Bottom of the lowest band, from local energies, in a rhombohedral lattice with space group R3m

A particle in the infinite continuum has H = −∇² + V, where

V = −0.8 C₁ + 0.5 C₂
C₁ = cos 3z
C₂ = sin(x + z) − sin(y − z) − sin(x − y − z)

The coordinates are the phases bᵢ·r of the conventional cell's reciprocal basis, so ∇² = ∂x² + ∂x∂y + ∂y² + 0.1∂z², with energies in units of ħ²b₁²/2m. Reciprocal vectors G = (h, j, l) have integer entries with j + l − h divisible by 3, and |G|² = h² + hj + j² + 0.1l². Bound the least energy E₀, which is measured from V's mean.

Bounds are rounded outwards (lower ones down, upper ones up). Percentages come from the printed numbers.

Term by term V ≥ −(0.8×1 + 0.5×3) = −2.3, and subdividing the cell proves V ≥ v = −2.14. To improve on E₀ ≥ −2.14, write H = (∇ + ∇S)†·(∇ + ∇S) + ε, with S real and periodic. Here ε = V + ∇²S − |∇S|² is the local energy of exp(−S). The first term is nonnegative and annihilates exp(−S), so min ε ≤ E₀ ≤ max ε (Barta).

Build S from C₁ and C₂. Each symmetrized wave C below has −∇²C = tC, so its coefficient in ∇Cᵢ·∇Cⱼ is that in CᵢCⱼ times (tᵢ + tⱼ − t)/2.

wave | t | size at most
C₁ | 0.9 | 1
C₂ | 1.1 | 3
C₃ = cos(x − 2z) + cos(y + 2z) + cos(x − y + 2z) | 1.4 | 3
C₄ = sin(x − 2z) − sin(y + 2z) − sin(x − y + 2z) | 1.4 | 3
C₅ = sin(x + 4z) − sin(y − 4z) − sin(x − y − 4z) | 2.6 | 3
C₆ = cos(2x − y) + cos(x − 2y) + cos(x + y) | 3 | 3
C₇ = cos 6z | 3.6 | 1
C₈ = cos(2x + 2z) + cos(2y − 2z) + cos(2x − 2y − 2z) | 4.4 | 3

C₁² = 1/2 + (1/2) C₇, so |∇C₁|² = 9/20 − (9/20) C₇
C₁C₂ = (1/2) C₄ + (1/2) C₅, so ∇C₁·∇C₂ = (3/20) C₄ − (3/20) C₅
C₂² = 3/2 − C₃ + C₆ − (1/2) C₈, so |∇C₂|² = 33/20 − (2/5) C₃ − (2/5) C₆ + (11/20) C₈

For S = s₁C₁ + s₂C₂, ε has mean −0.45 s₁² − 1.65 s₂², and its terms include C₁ times −0.8 − 0.9 s₁ and C₂ times 0.5 − 1.1 s₂.

The coefficients −8/9 and 5/11 would make ∇²S cancel V. Tuned for a term-by-term estimate, S = −0.25 C₁ + 0.25 C₂ gives
ε = −0.13125 − 0.575 C₁ + 0.225 C₂ + 0.025 C₃ + 0.01875 C₄ − 0.01875 C₅ + 0.025 C₆ + 0.028125 C₇ − 0.034375 C₈.
The waves add up to at most 1.6438 in size, so E₀ ≥ −1.776.

Tuned for the true minimum, S = −0.5 C₁ + 0.32 C₂ gives
ε = −0.28146 − 0.35 C₁ + 0.148 C₂ + 0.04096 C₃ + 0.048 C₄ − 0.048 C₅ + 0.04096 C₆ + 0.1125 C₇ − 0.05632 C₈.
Subdivision proves −0.880 ≤ ε ≤ 0.75 everywhere.

Since min ε is concave in S, it can be maximized numerically, and then proved by subdivision. The listed waves join S in order of their terms' sizes in the last ε above. The shortfall is measured from the upper end of −0.6133 ≤ E₀ ≤ −0.6132, which Ritz's method and a Schur complement give in 798 fully symmetric functions (the ground state is positive, so it has that symmetry).

waves in S | rounded coefficients of C₁, C₂ | E₀ ≥ | relative shortfall | time
C₁ and C₂ | −0.51, 0.32 | −0.880 | 44% | 90 ms
+ C₄, C₈ | −0.49, 0.36 | −0.782 | 28% | 0.4 s
+ C₃, C₅, C₆, C₇ | −0.64, 0.38 | −0.717 | 17% | 2.3 s
+ 8 more from the previous row's ε | −0.58, 0.36 | −0.697 | 14% | 0.97 s

Add one wave to C₁ and C₂ and optimize again. C₃ with a rounded coefficient of −0.010 gives E₀ ≥ −0.871 (removing 3.4% of the shortfall), C₄ with 0.0092 gives −0.862 (6.7%), C₅ with −0.0060 gives −0.861 (7.1%), C₇ with 0.028 gives −0.854 (9.7%) and C₈ with −0.014 gives −0.798 (31%). C₆ removes little or nothing.

Second-order perturbation theory gives −0.8²×(1/2)/0.9 − 0.5²×(3/2)/1.1 ≈ −0.6965, which is provably too low, by about 14% of |E₀|.